12 repelling beads joined by 11 springs into a tree

Classical beads a to l move in three dimensions. Each of the springs ab, bc, bk, bl, cd, de, dj, ef, fg, fh, fi has the energy r²/2, and each of the 66 pairs of beads adds 1/r³, r being their distance. Springs can cross. Enclose the lowest energy E₀.

Bounds are rounded outwards (lower ones down, upper ones up), the best c down, and energies in other dimensions up. Unless stated otherwise, gaps come from the printed bounds, and shares of the gap are rounded so that they add up.

For any w > 0, 1/r³ ≥ m(w) − wr²/2 with m = (5/2)(w/3)^(3/5), and equality at w = 3/r⁵. Giving each pair a weight w leaves Σ m(w) plus a quadratic form in the positions, with the matrix Ω = L − L(w), where L is the springs' graph Laplacian and L(w) that of the weights. So Ω ⪰ 0 proves E₀ ≥ Σ m(w).

Equal weights. The degrees are 1, 4, 2, 3, 2, 4, 1, 1, 1, 1, 1, 1, and det(λ − L) = λ(λ − 1)⁴(λ − 4)(λ³ − 7λ² + 10λ − 1)(λ³ − 7λ² + 10λ − 3). Its lowest nonzero root, 0.108046, must cover the eigenvalue 12w of L(w), so w = 0.009003 (rounded down) and E₀ ≥ 5.05.

Paths. There are 11, 17, 10, 13, 6, 9 pairs at graph distances D = 1, 2, 3, 4, 5, 6. Try w = c/D⁵. By Cauchy–Schwarz a pair's r² is at most D times the sum of r² along a shortest path, so it loads each spring there by c/D⁴, shared equally among such paths. The loads, divided by c, are
bc ef: 1 + 4/16 + 5/81 + 7/256 + 6/625 + 9/1296 = 1.3556
cd de: 1 + 3/16 + 6/81 + 10/256 + 6/625 + 9/1296 = 1.3172
ab bk bl fg fh fi: 1 + 3/16 + 1/81 + 2/256 + 1/625 + 3/1296 = 1.2116
dj: 1 + 2/16 + 2/81 + 6/256 = 1.1731
Loads up to 1 keep Ω ⪰ 0, so c ≈ 0.7377. The unrounded c gives m ≈ 1.0774, 0.1347, 0.0399, 0.0168, 0.0086, 0.0050 and E₀ ≥ 14.85. Testing Ω directly allows c = 0.7948, for 15.53.

Free weights. E is convex in the Gram matrix of the beads, so its minimum in 11 dimensions is easy to find, and its unrounded distances give the best w, here rounded down.
pairs | D | r | w | m | r in 3D
ab bk bl fg fh fi | 1 | 1.328 | 0.725 | 1.0663 | 1.33
bc ef | 1 | 1.373 | 0.615 | 0.9660 | 1.37
cd de | 1 | 1.349 | 0.672 | 1.0188 | 1.35
dj | 1 | 1.305 | 0.791 | 1.1235 | 1.31
ac ck cl eg eh ei | 2 | 2.252 | 0.0518 | 0.2189 | 2.25–2.26
ak al gh gi hi kl | 2 | 2.119 | 0.0702 | 0.2627 | 2.11–2.12
bd df | 2 | 2.720 | 0.0201 | 0.1240 | 2.72
ce | 2 | 2.467 | 0.0327 | 0.1661 | 2.48
cj ej | 2 | 2.224 | 0.0551 | 0.2272 | 2.22
ad dg dh di dk dl | 3 | 3.461 | 0.00603 | 0.0602 | 3.45–3.50
be cf | 3 | 3.785 | 0.00386 | 0.0461 | 3.80
bj fj | 3 | 3.431 | 0.0063 | 0.0618 | 3.42
ae cg ch ci ek el | 4 | 4.462 | 0.00169 | 0.0281 | 4.25–4.59
aj gj hj ij jk jl | 4 | 4.101 | 0.00258 | 0.0362 | 3.89–4.47
bf | 4 | 5.042 | 0.000921 | 0.0195 | 5.06
af bg bh bi fk fl | 5 | 5.664 | 0.000514 | 0.0137 | 5.32–5.87
ag ah ai gk gl hk hl ik il | 6 | 6.258 | 0.000312 | 0.0102 | 5.24–6.79
Ω has the diagonal 0.071, 1.177, 0.461, 0.789, 0.461, 1.177, 0.071, 0.071, 0.071, 0.071, 0.071, 0.071, and exact elimination finds only the positive pivots 0.07, 0.113, 0.122, 0.209, 0.192, 0.538, 0.0006, 0.0005, 0.0002, 0.0002, 0.0004. So E₀ ≥ 16.405. Weights of 14 digits (0.02 s) give 16.4140, and with the best of 150 descents in 3D,
16.4140 ≤ E₀ ≤ 16.4198.

Relative to the upper bound, the gap is 69% with equal weights, 9.6% with paths, 5.4% with the best c and 0.035% with free weights. The relaxed optimum spans 6 dimensions (numerically), with Σx² = 70.0, 6.24, 2.24, 2.24, 2.24, 2.24 along its principal axes. The trial has Σx² = 71.2, 10.0, 4.50. Of the gap, from unrounded values, 0.6% is the quadratic form Ω, and the tangents lose 99.4%, led by the rows of aj (49.7%), ag (26.7%) and ae (11.7%). The best energies found in 1D (40.2482) and in 2D (16.7075) obey the same bound.